Be³⁺ in a spherical cavity with a screening cloud: Temple and Lehmann bounds

In atomic units, H = −½∇² − 4/r + 18 − 96r² acts in the 3D continuum region r < 0.25, with ψ = 0 at r = 0.25. The terms after the first two are the potential of a uniform cloud of charge −3 that fills the ball. Enclose E, the lowest level with ℓ = 0. Levels are counted within that sector.

Bounds, including intermediate ones, are rounded outwards (lower ones down, upper ones up). Gaps and percentages come from the printed numbers.

If E < ρ ≤ E₂, the second level, then (H − E)(H − ρ) ≥ 0. That gives Temple's E ≥ ⟨H⟩ − variance/(ρ − ⟨H⟩) whenever ⟨H⟩ < ρ. The terms 18 − 96r² are at least 12. Removing the wall at r = 0.25 lowers every level, to the Coulomb level n = 2, so E₂ ≥ −4²/(2·2²) + 12 = 10.00. A share 0.16 of the kinetic energy holds −4/r above its level n = 1, −8/0.16. The other 0.84 sees the empty cavity, whose second level exceeds 315.8, so E₂ ≥ 0.84·315.8 − 8/0.16 + 12 ≥ 227.2. The tangent 4/r ≤ (3/32)/r² + 128/3 turns the empty cavity's Bessel order 1/2 into 1/4. That function's second positive zero exceeds 5.906, so E₂ ≥ 5.906²/0.125 − 128/3 + 12 ≥ 248.3. Rounding down, take ρ = 248.

Put r = 0.25x and write the radial function as f(x). On 0 < x < 1,
  Hf = [−8x f″ − 16f′ − (16 − 18x + 6x³)f]/x.
The measure is x² dx, and f needs f(1) = 0. The first three basis functions are
  f₁ = 1 − x,  Hf₁ = 34 − 18x − 6x² + 6x³
  f₂ = x − x²,  Hf₂ = −16/x + 32 + 34x − 18x² − 6x³ + 6x⁴
  f₃ = x² − x³,  Hf₃ = −48 + 80x + 34x² − 18x³ − 6x⁴ + 6x⁵
i, j | ⟨fᵢ, fⱼ⟩ | ⟨fᵢ, Hfⱼ⟩ | ⟨Hfᵢ, Hfⱼ⟩
1, 1 | 1/30 | 197/105 | 14261/105
1, 2 | 1/60 | 149/140 | 28037/210
2, 2 | 1/105 | 199/210 | 57010/231
1, 3 | 1/105 | 143/210 | 50606/385
2, 3 | 1/168 | 31/42 | 115303/462
3, 3 | 1/252 | 1501/2310 | 215219/715

Alone, f₁ has ⟨H⟩ = 394/7 ≈ 56.286 and variance 906.5. Subtracting 906.5/191.7 ≈ 4.729 gives E ≥ 51.55.
The 2×2 secular equation 7ε² − 2466ε + 113815 = 0 has roots 54.624 and 297.67 (rounded up), so E ≤ 54.624. Lehmann's vector, which maximizes the Temple bound, is near
  f = 5f₁ − 2f₂ = 5 − 7x + 2x²,
  Hf = 32/x + 106 − 158x + 6x² + 42x³ − 12x⁴,
with ⟨H⟩ = 6176/113 ≈ 54.65 and variance 195.3. Subtracting 195.3/193.4 ≈ 1.01 gives E ≥ 53.64.
The 3×3 secular equation ε³ − 1112.18ε² + 282525ε − 1.22495e7 ≈ 0 has roots 54.462, 294.83 and 762.90 (rounded up), so E ≤ 54.462. Lehmann's vector is near
  f = 26f₁ − 9f₃ = 26 − 26x − 9x² + 9x³,
  Hf = 1316 − 1188x − 462x² + 318x³ + 54x⁴ − 54x⁵,
with ⟨H⟩ = 4630402/84997 ≈ 54.4772 and variance 4.314. Subtracting 4.314/193.5 ≈ 0.0223 gives E ≥ 54.4549.

More polynomials close the gap, which is given relative to Δ = E₂ − E ≈ 227:
functions | Ritz upper | Temple with Ritz's vector | Lehmann lower | gap/Δ | seconds
1 | 56.3 | 51.5 | 51.5 | 0.021 | 0.001
2 | 54.63 | 53.62 | 53.64 | 0.0044 | 0.002
3 | 54.4616 | 54.4403 | 54.4557 | 2.6e-5 | 0.002
4 | 54.46009 | 54.45960 | 54.45984 | 1.1e-6 | 0.004
6 | 54.46006289929 | 54.46006289749 | 54.46006289856 | 3.2e-12 | 0.006

The lower bound that each floor gives, with three functions (the last is min Hψ/ψ for a polynomial with one node):
floor | ρ | Lehmann
free atom | 10 | no bound
shared kinetic energy | 227.2 | 54.45330
inverse-square tangent | 248.3 | 54.45573
local energy | 281 | 54.45934
At ρ = 248, raising the lower bound from 54.4557 to 54.46006289856 closes 74% of the 3-function gap.

Local-energy bounds on the lowest level at four values of ℓ:
ℓ | lower | upper
0 | 54.46 | 54.47
1 | 147.38 | 147.39
2 | 254.87 | 254.88
3 | 381.43 | 381.44
So E lies below every level of ℓ = 1, 2 and 3.